Symmetry sectors of spinless fermions on the complete bipartite graph of 2 + 4 sites

The bonds ⟨ij⟩ are 1–3, 1–4, 1–5, 1–6, 2–3, 2–4, 2–5, 2–6. N fermions have H = Σ [V nᵢnⱼ − t(cᵢ†cⱼ + cⱼ†cᵢ)]. Enclose the lowest eigenvalue E₀, and find its symmetry, for
  (a) N = 2; t = 3; V = −2
  (b) N = 2; t = 1; V = 4
  (c) N = 2; t = 1; V = −4
  (d) N = 2; t = 3; V = 1

The distance from E₀ to the levels of any other sector is rounded down.

(a) Label each site by its occupation, and order the creation operators by site. A symmetry relabels them, and reordering gives a sign. Split the 15 states by their signs under the site swap (1 2)(3 4)(5 6), the site swap (1 2)(3 5)(4 6) and the site swap (1 2)(3 6)(4 5). In a sector, the amplitudes of a few configurations fix the rest, and each row below gives Hψ at one of them.

Sector (+ + +), on 101000: one level, −2.

Sector (+ + −), on 101000: one level, −2.

Sector (+ − +), on 101000: one level, −2.

Sector (+ − −), on 101000, 001010, 001001: [[−2, 3, 3], [12, 0, 0], [12, 0, 0]]. Its characteristic polynomial is x³ + 2x² − 72x = x(x² + 2x − 72). The lowest root is −1 − √73 ≈ −9.5440.

Sector (− + +), on 101000: one level, −2.

Sector (− + −), on 101000, 001100, 001001: [[−2, 3, 3], [12, 0, 0], [12, 0, 0]]. Its polynomial is that of (+ − −).

Sector (− − +), on 101000, 001100, 001010: [[−2, 3, 3], [12, 0, 0], [12, 0, 0]]. Its polynomial is that of (+ − −).

Sector (− − −), on 110000, 101000: [[0, −24], [−3, −2]]. Its polynomial is x² + 2x − 72. The lowest root is −1 − √73 ≈ −9.5440.

So E₀ = −1 − √73 ≈ −9.5440, in sectors (+ − −), (− + −), (− − +) and (− − −). Every level of the other sectors is at least 7.54 higher. A bound from the fully symmetric sector alone would have been false.

(b) Split the 15 states by their signs under the site swap (1 2)(3 4)(5 6), the site swap (1 2)(3 5)(4 6) and the site swap (1 2)(3 6)(4 5).

Sector (+ + +), on 101000: one level, 4.

Sector (+ + −), on 101000: one level, 4.

Sector (+ − +), on 101000: one level, 4.

Sector (+ − −), on 101000, 001010, 001001: [[4, 1, 1], [4, 0, 0], [4, 0, 0]]. Its polynomial is x³ − 4x² − 8x = x(x² − 4x − 8). The lowest root is 2 − 2√3 ≈ −1.4641.

Sector (− + +), on 101000: one level, 4.

Sector (− + −), on 101000, 001100, 001001: [[4, 1, 1], [4, 0, 0], [4, 0, 0]]. Its polynomial is that of (+ − −).

Sector (− − +), on 101000, 001100, 001010: [[4, 1, 1], [4, 0, 0], [4, 0, 0]]. Its polynomial is that of (+ − −).

Sector (− − −), on 110000, 101000: [[0, −8], [−1, 4]]. Its polynomial is x² − 4x − 8. The lowest root is 2 − 2√3 ≈ −1.4641.

So E₀ = 2 − 2√3 ≈ −1.4641, in sectors (+ − −), (− + −), (− − +) and (− − −). Every level of the other sectors is at least 5.46 higher. A bound from the fully symmetric sector alone would have been false.

(c) Split the 15 states by their signs under the site swap (1 2)(3 4)(5 6), the site swap (1 2)(3 5)(4 6) and the site swap (1 2)(3 6)(4 5).

Sector (+ + +), on 101000: one level, −4.

Sector (+ + −), on 101000: one level, −4.

Sector (+ − +), on 101000: one level, −4.

Sector (+ − −), on 101000, 001010, 001001: [[−4, 1, 1], [4, 0, 0], [4, 0, 0]]. Its polynomial is x³ + 4x² − 8x = x(x² + 4x − 8). The lowest root is −2 − 2√3 ≈ −5.4641.

Sector (− + +), on 101000: one level, −4.

Sector (− + −), on 101000, 001100, 001001: [[−4, 1, 1], [4, 0, 0], [4, 0, 0]]. Its polynomial is that of (+ − −).

Sector (− − +), on 101000, 001100, 001010: [[−4, 1, 1], [4, 0, 0], [4, 0, 0]]. Its polynomial is that of (+ − −).

Sector (− − −), on 110000, 101000: [[0, −8], [−1, −4]]. Its polynomial is x² + 4x − 8. The lowest root is −2 − 2√3 ≈ −5.4641.

So E₀ = −2 − 2√3 ≈ −5.4641, in sectors (+ − −), (− + −), (− − +) and (− − −). Every level of the other sectors is at least 1.46 higher. A bound from the fully symmetric sector alone would have been false.

(d) Split the 15 states by their signs under the site swap (1 2)(3 4)(5 6), the site swap (1 2)(3 5)(4 6) and the site swap (1 2)(3 6)(4 5).

Sector (+ + +), on 101000: one level, 1.

Sector (+ + −), on 101000: one level, 1.

Sector (+ − +), on 101000: one level, 1.

Sector (+ − −), on 101000, 001010, 001001: [[1, 3, 3], [12, 0, 0], [12, 0, 0]]. Its polynomial is x³ − x² − 72x = x(x − 9)(x + 8). The lowest root is −8.

Sector (− + +), on 101000: one level, 1.

Sector (− + −), on 101000, 001100, 001001: [[1, 3, 3], [12, 0, 0], [12, 0, 0]]. Its polynomial is that of (+ − −).

Sector (− − +), on 101000, 001100, 001010: [[1, 3, 3], [12, 0, 0], [12, 0, 0]]. Its polynomial is that of (+ − −).

Sector (− − −), on 110000, 101000: [[0, −24], [−3, 1]]. Its polynomial is x² − x − 72 = (x − 9)(x + 8). The lowest root is −8.

So E₀ = −8, in sectors (+ − −), (− + −), (− − +) and (− − −). Every level of the other sectors is at least 9.00 higher. A bound from the fully symmetric sector alone would have been false.